A four-state model of the π population of C11 in the pentacene radical cation, bounded by hand

The pentacene radical cation, C₂₂H₁₄⁺, has the SMILES c1ccc2cc3cc4cc5ccccc5cc4cc3cc2c1 when neutral, whose order numbers its heavy atoms. It is held planar, with these (y, z) in Å and their images under y → −y and z → −z: C1 (0.71, 6.12), C3 (−1.41, 4.93), C4 (−0.72, 3.68), C5 (−1.41, 2.46), C6 (−0.73, 1.23), C7 (−1.41, 0). Hydrogens lie on the outer bisectors, with C–H = 1.09 Å. Take the Coulomb Hamiltonian Ĥ of 3 of its 21 valence π electrons (142 electrons in all are frozen) in 13 orbitals: π₁₀² π₁₁¹ of Hartree–Fock (ROHF) in 6-31G, and the 11 virtual π combinations closest to the STO-3G space. A is the π population of C11, the number of electrons in its atomic orbital, averaged over its D₂h images. Atomic orbitals are the valence STO-3G functions, projected on all valence π orbitals, inactive ones included, and Löwdin-orthogonalized.

Keep only the ROHF determinant Φ and the normalized parts π₁₀ → π₁₄ of ĤΦ, π₁₀ → π₂₁ of AΦ and π₁₀ π₁₁ → π₁₂ π₁₃ of ĤΦ. In that order, rounding defines a finite model. With rows separated by semicolons, the energy above Φ's, in 0.01 Eh, is
H = [0, 3, 0, 3; 3, 35, 0, 1; 0, 0, 64, −1; 3, 1, −1, 49],
and A = 0.98344 + 0.001B, with
B = [0, 0, 104, 0; 0, −96, 0, 0; 104, 0, −42, 0; 0, 0, 0, −19].
Enclose ⟨B⟩ in the lowest eigenvector ψ of H, whose eigenvalue is E₀. Bounds are rounded outwards.

The bounds on s² and 2sΔ, and the second proof's energy U, are rounded up before they are used. Widths and the percentage come from the printed numbers.

Without its first row and column, H has Gershgorin discs that start at 35 − 1 = 34, 64 − 1 = 63 and 49 − 1 − 1 = 47. By interlacing, its second eigenvalue is at least β = 34. The discs of B give −146 ≤ B ≤ 104. A trial vector with mean energy U and variance σ² is within an angle of ψ whose sine s obeys s² ≤ σ²/(σ² + (β − U)²). If B has mean b and variance Δ² in it, splitting ψ along and across it gives b − 2sΔ − s²(b + 146) ≤ ⟨B⟩ ≤ b + 2sΔ + s²(104 − b).

Φ itself has U = b = 0, σ² = 3² + 3² = 18 and Δ² = 104² = 10816. So s² ≤ 18/(18 + 34²) ≈ 0.0154, 2sΔ ≤ 25.9, and ⟨B⟩ lies in [−29, 28].

First-order perturbation theory gives (1, −3/35, 0/64, −3/49), and 20 times that rounds to v = (20, −2, 0, −1). Then v·v = 405, Hv = (−9, −11, 1, 9) and Bv = (0, 192, 2080, 19), so U = −167/405 ≈ −0.412346, σ² = 284/405 − U² ≈ 0.53121, b = −403/405 ≈ −0.995 and Δ² = 4363625/405 − b² ≈ 10770. So s² ≤ 0.53121/(0.53121 + 34.412²) ≈ 0.000449, 2sΔ ≤ 4.40, and ⟨B⟩ lies in [−5.5, 3.5].

Correcting each entry but the first by its residual over H_ii − U gives (20, −2 + 11.8/35.4, −1/64.4, −1 − 8.6/49.4), and 5 times that rounds to v = (100, −8, 0, −6). Then v·v = 10100, Hv = (−42, 14, 6, −2) and Bv = (0, 768, 10400, 114), so U = −4300/10100 ≈ −0.4257426, σ² = 2000/10100 − U² ≈ 0.016763, b = −6828/10100 ≈ −0.676 and Δ² = 108762820/10100 − b² ≈ 10770. So s² ≤ 0.016763/(0.016763 + 34.426²) ≈ 1.42×10⁻⁵, 2sΔ ≤ 0.783, and ⟨B⟩ lies in [−1.5, 0.2].

A second proof needs no gap. If H + λB − L is positive, its mean in ψ gives λ⟨B⟩ ≥ L − E₀ ≥ L − U, with U = −0.42574 from the last v. Each L is just under the lowest eigenvalue of H + λB, found numerically, at the best of 12 round λ of each sign. For λ = 0.002 and L = −0.42866 that matrix is [0.42866, 3, 0.208, 3; 3, 35.23666, 0, 1; 0.208, 0, 64.34466, −1; 3, 1, −1, 49.39066]. Eliminating from the last row up, exactly but shown rounded, leaves [0.246439, 2.93926, 0.26874; 2.93926, 35.216413, 0.020247; 0.26874, 0.020247, 64.324413], then [0.245317, 2.939175; 2.939175, 35.216407], and finally 0.245317 − 2.939175²/35.216407 ≈ 1×10⁻⁵. All pivots are positive, so ⟨B⟩ ≥ (−0.42866 + 0.42574)/0.002 = −1.46.

For λ = −0.002 and L = −0.42502 that matrix is [0.42502, 3, −0.208, 3; 3, 35.61702, 0, 1; −0.208, 0, 64.50902, −1; 3, 1, −1, 49.46302]. Eliminating from the last row up, exactly but shown rounded, leaves [0.243066, 2.939349, −0.147349; 2.939349, 35.596803, 0.020217; −0.147349, 0.020217, 64.488803], then [0.242729, 2.939395; 2.939395, 35.596797], and finally 0.242729 − 2.939395²/35.596797 ≈ 1×10⁻⁵. All pivots are positive, so ⟨B⟩ ≤ (−0.42502 + 0.42574)/(−0.002) = −0.36.

The second proof's interval is 1.5 times narrower than the first proof's best. Together they put ⟨B⟩ in [−1.46, −0.36], and this model's ⟨A⟩ in [0.98198, 0.98308]. Diagonalization (uncertified) gives E₀ = −0.42616, a second eigenvalue of 35.1 against β = 34, and ⟨B⟩ = −0.909, of whose size the width is 121%. With all ²B₁g states of these orbitals, ⟨A⟩ would be 0.9826; the bounds cover neither the truncation nor the rounding.